Stark shift of isothiazole at 10 kV/cm

Treat isothiazole (SMILES c1cnsc1) as a rigid rotor with principal axes a, b and c, ignoring nuclear spin. Its calculated dipole (B3LYP/def2-SVPD) is 1.15 D along the a axis and 2.19 D along the b axis. With no angular momentum about the field, a state is a function of the field's direction n = (x, y, z) in the frame (a, b, c). In GHz, with its rounded rotational constants, a coupling of 0.5034 per D·kV/cm and L = −i n×∇ on the unit sphere,

H = 8.19 L_x² + 5.75 L_y² + 3.38 L_z² − 5.8x − 11y.

Bound its lowest eigenvalue E, and how well 10 kV/cm orients the dipole. All claims are about this model, not about experiment.

Bounds, including derived ones and any figure marked "at least", are rounded outwards (lower ones down, upper ones up), and the field term's minimum is rounded down. Gaps and percentages come from the printed bounds.

The field term alone gives E ≥ −12.4355. To use the kinetic energy, take Barta's bound E ≥ min Hψ/ψ with ψ = exp(k·n). The linear part of this local energy is (9.13k_x − 5.8)x + (11.57k_y − 11)y, when k_z = 0, and the rest is −8.19(n×k)_x² − 5.75(n×k)_y² − 3.38(n×k)_z². Cancelling the linear part, with k ≈ (0.635, 0.951, 0), proves E ≥ −9.73. The better choice k = (0.4, 0.6, 0) has

Hψ/ψ ≈ −2.148x − 4.058y − 1.217x² + 1.622xy − 0.541y² − 3.868z².

Add 3.87(x² + y² + z² − 1), which is zero, and complete the squares:

2.653(x + 0.3057y − 0.4048)² + 3.081(y − 0.5519)² + 0.0016z² − 5.243.

Done in exact fractions, this gives E ≥ −5.25.

From above, k = (0.5, 0.78, 0) has |⟨n⟩| = coth 2|k| − 1/(2|k|) = 0.510724, with |k| = 0.926499, and energy (0.510724/0.926499)(4.565·0.5² + 5.785·0.78² − 5.8·0.5 − 11·0.78). Hence E ≤ −3.758.

For a convergent ladder, keep the spherical harmonics up to J, and within the rest replace the field term by its minimum, about −12.4355. That lowers H and leaves only shell J + 1 coupled; higher shells lie above 3.38(J + 2)(J + 3) − 12.4355. At J = 0 the coupled levels solve E = −5.8²/[3(−3.31 − E)] − 11²/[3(−0.87 − E)], the rest of shell 1 lies at 1.50, and the bound is the least of all these.

J | lower | Ritz (upper) | gap/|E| | time
0 | −8.1 | 0 | 213% | 5 ms
1 | −3.95 | −3.55 | 11% | 6 ms
2 | −3.8007 | −3.7945 | 0.16% | 8 ms
3 | −3.799412 | −3.799372 | 0.0011% | 7 ms
4 | −3.7994062 | −3.7994060 | 5.3×10⁻⁶% | 7 ms

So the exponentials miss E by 38% from below and 1.1% from above, and the ladder passes them at J = 1 and J = 2. Second-order perturbation theory, −(5.8²/9.13 + 11²/11.57)/3 = −4.714, is too low by at least 0.91. Harmonic libration about the field, with quanta 9.169 and 13.80, gives half their sum less 12.4355, or −0.951, too high by at least 2.8. Taken alone, the dipole along a gives [−1.1284, −1.1283] and the dipole along b gives [−2.9618, −2.9617]; their sum is too low by at least 0.29.

E is concave in the field, and its slope against the relative field is −√(5.8² + 11²)⟨cos⟩, for the angle between dipole and field. At 9.9 and 10.1 kV/cm it is at least −3.73547 and −3.86367, against at most −3.7994 midway. So (−3.73547 + 3.7994)/0.01 ≤ √(5.8² + 11²)⟨cos⟩ ≤ (−3.7994 + 3.86367)/0.01, and for isothiazole ⟨cos⟩ lies in [0.5140, 0.5169]. The last Ritz state has ⟨n⟩ = (0.277, 0.436, 0), uncertified, for a dipole along (0.466, 0.885, 0). The next eigenvalue of this H, 9.13 above E without a field, lies in [7.836148, 7.836152] by the last row's matrices, which is 11.6355 to 11.6356 above it.

Gaps and ratios use the printed bounds unless stated. Intermediate decimals and uncertified values are each rounded from full precision, but the libration estimate uses the printed ones. The comparisons with E use the table's best bounds, which are tighter than the worked exponentials'.